The three lowest [3,1]P° levels of four electrons on a many-valley donor of charge 18, by Lehmann's method

In an isotropic effective-mass model, four electrons with spin and valley labels are bound to a fixed charge Z = 18. In the continuum and in effective hartree, H = Σᵢ(pᵢ²/2 − 18/rᵢ) + Σᵢ<ⱼ 1/rᵢⱼ. The sector [3,1]P° has an orbital function of Young symmetry [3,1] (three electrons can share an orbital, but not four), L = 1 and odd parity, with multiplets at E₁ ≤ E₂ ≤ …. Enclose E₁, E₂ and E₃.

Bounds and ranges are rounded outwards (lower ends down, upper ends up), with c and η rounded up. Gaps and the last table's ranges come from the printed numbers.

For a large nuclear charge Z, first-order perturbation theory gives:
order as Z → ∞ | configuration | energy | at Z = 18
1 | 1s³2p | −(13/8)Z² + 2.5863Z | −479.95
2 | 1s³3p | −(14/9)Z² + 2.1969Z | −464.46
3 | 1s³4p | −(49/32)Z² + 2.0577Z | −459.09
4 | 1s³5p | −(38/25)Z² + 1.9925Z | −456.62

Lehmann's method needs a proved count of the [3,1]P° levels below some ρ. Bazley's inequality 1/r₁₂ ≥ P(P r₁₂ P)⁻¹P gives solvable Hamiltonians below H, where P projects on pairs from a set of hydrogenic and compact Slater-type orbitals. All omitted orbitals of each l are lowered to the first of them (marked ≥) and feel no repulsion, so the lowest state that uses one is infinitely degenerate, and caps every bound.
orbitals | states | cap (core + omitted orbitals) | E₁ ≥ | E₂ ≥ | E₃ ≥ | E₄ ≥
no repulsion | – | – | −526.5 | −504 | −496.125 | −492.48
1s, 2p–5p | 108 | [3]S + ≥6p at −465.648 | −490.964 | −474.331 | −468.560 | −465.895
1s, 2p–5p + 2 compact | 430 | [3]S + ≥6p at −460.083 | −485.115 | −468.683 | −462.971 | −460.327
1s, 2p–5p + 5 compact | 2028 | [3]S + ≥6p at −458.730 | −483.364 | −467.198 | −461.572 | −458.963
1s, 2p–6p + 5 compact | 3066 | [3]S + ≥7p at −457.537 | −483.348 | −467.169 | −461.535 | −458.924
1s, 2p–6p + 9 compact | 10204 | [3]S + ≥7p at −457.141 | −482.695 | −466.670 | −461.091 | −458.507
1s, 2p–7p + 14 compact | 36918 | [3]S + ≥8p at −456.187 | −482.392 | −466.419 | −460.858 | −458.286

From above, 500 Gaussians exp(−Σ aᵢⱼ rᵢ·rⱼ) times one component of a vector u, with u linear in the rᵢ, projected on [3,1]P°, give E₁ ≤ −481.65113, E₂ ≤ −465.69520 and E₃ ≤ −460.1450. E₁ and E₂ are at least 15 apart; E₂ and E₃ are at least 4.8 apart; E₃ and E₄ are at least 1.8 apart. So exactly three levels lie below ρ = −458.286.

If (H − x)(H − ρ)/(H + c) is negative on a j-dimensional trial space, with H + c > 0, at least j levels lie between x and ρ. For normalized Ritz vectors ψᵢ with values Uᵢ, the inverse is needed only on Rᵢ = (H − Uᵢ)ψᵢ, and only from above (Goerisch). Split H into kinetic and potential energy, T + V. In this sector H ≥ −482.392, so a dilation gives 0.82T + V ≥ −482.392/0.82. Hence H + c ≥ 0.18(T + 40) for c = 596 ≥ 0.18 × 40 + 482.392/0.82. Heat kernels then give a matrix η ≥ ⟨Rᵢ,(T + 40)⁻¹Rⱼ⟩. As (ρ + c)/0.18 ≤ 766, level i loses about 766ηᵢᵢ/(ρ − Uᵢ) while that is well below the spacings. Otherwise a higher vector's loss can drag down the levels beneath it. The proved bounds solve the whole 3×3 problem, in ball arithmetic.
25 Gaussians (5.7 s):
  U₁ = −481.231, ‖R₁‖² = 23400, η₁₁ = 0.342, proved E₁ ≥ −531.9
  U₂ = −465.329, ‖R₂‖² = 23400, η₂₂ = 0.322, proved E₂ ≥ −494.0
  U₃ = −459.811, ‖R₃‖² = 23300, η₃₃ = 0.305, proved E₃ ≥ −490.3
70 Gaussians (23 s):
  U₁ = −481.621, ‖R₁‖² = 7820, η₁₁ = 0.0286, proved E₁ ≥ −482.576
  U₂ = −465.663, ‖R₂‖² = 7590, η₂₂ = 0.0270, proved E₂ ≥ −470.40
  U₃ = −460.113, ‖R₃‖² = 7510, η₃₃ = 0.0253, proved E₃ ≥ −467.88
200 Gaussians (120 s):
  U₁ = −481.6496, ‖R₁‖² = 2080, loss ≈ 766 × 0.00160/23.4 = 0.052, proved E₁ ≥ −481.7020
  U₂ = −465.693, ‖R₂‖² = 2220, loss ≈ 766 × 0.00153/7.41 = 0.16, proved E₂ ≥ −465.853
  U₃ = −460.143, ‖R₃‖² = 2230, loss ≈ 766 × 0.00173/1.86 = 0.71, proved E₃ ≥ −460.850
500 Gaussians (830 s):
  U₁ = −481.65113, ‖R₁‖² = 512, loss ≈ 766 × 9.44×10⁻⁵/23.4 = 0.0031, proved E₁ ≥ −481.65423
  U₂ = −465.69520, ‖R₂‖² = 482, loss ≈ 766 × 9.23×10⁻⁵/7.41 = 0.0095, proved E₂ ≥ −465.70474
  U₃ = −460.1450, ‖R₃‖² = 502, loss ≈ 766 × 1.13×10⁻⁴/1.86 = 0.047, proved E₃ ≥ −460.1915

Lower bounds with 500 Gaussians, and gaps relative to binding energies of about 28.6, 12.6 and 7.09:
method | E₁ | E₂ | E₃
comparison Hamiltonian | −482.392 (2.6%) | −466.419 (5.7%) | −460.858 (10%)
Lehmann without the weight 1/(H + c) | −731 (872%) | −531.1 (519%) | −503.3 (609%)
one vector, ρ = the next comparison level | −481.65558 (0.016%) | −465.7095 (0.11%) | −460.1915 (0.66%)
one vector, ρ = the bound just proved for the level above | −481.65540 (0.015%) | −465.7079 (0.10%) | −460.1915 (0.66%)
all three vectors together | −481.65423 (0.011%) | −465.70474 (0.076%) | −460.1915 (0.66%)
For E₁, moving ρ from −466.419 to −458.286 by including the higher vectors narrows the gap by a factor of 1.4.

The [3,1]P° continuum starts at the lowest [3]S level of three electrons, which a separate calculation puts in [−453.0545, −453.0544]. The best enclosures follow, with each binding energy also written as 112.5/ν². The last two columns are the trial states', and uncertified.
i | Eᵢ | Eᵢ − E₁ | binding | ν | ⟨Σrᵢ⟩ | repulsion
1 | [−481.65423, −481.65113] | 0 | [28.5966, 28.5999] | [1.98332, 1.98344] | 0.588 | 43.13
2 | [−465.70474, −465.69520] | [15.946, 15.960] | [12.6407, 12.6504] | [2.9821, 2.9833] | 1.08 | 37.06
3 | [−460.1915, −460.1450] | [21.459, 21.510] | [7.090, 7.138] | [3.969, 3.984] | 1.78 | 34.92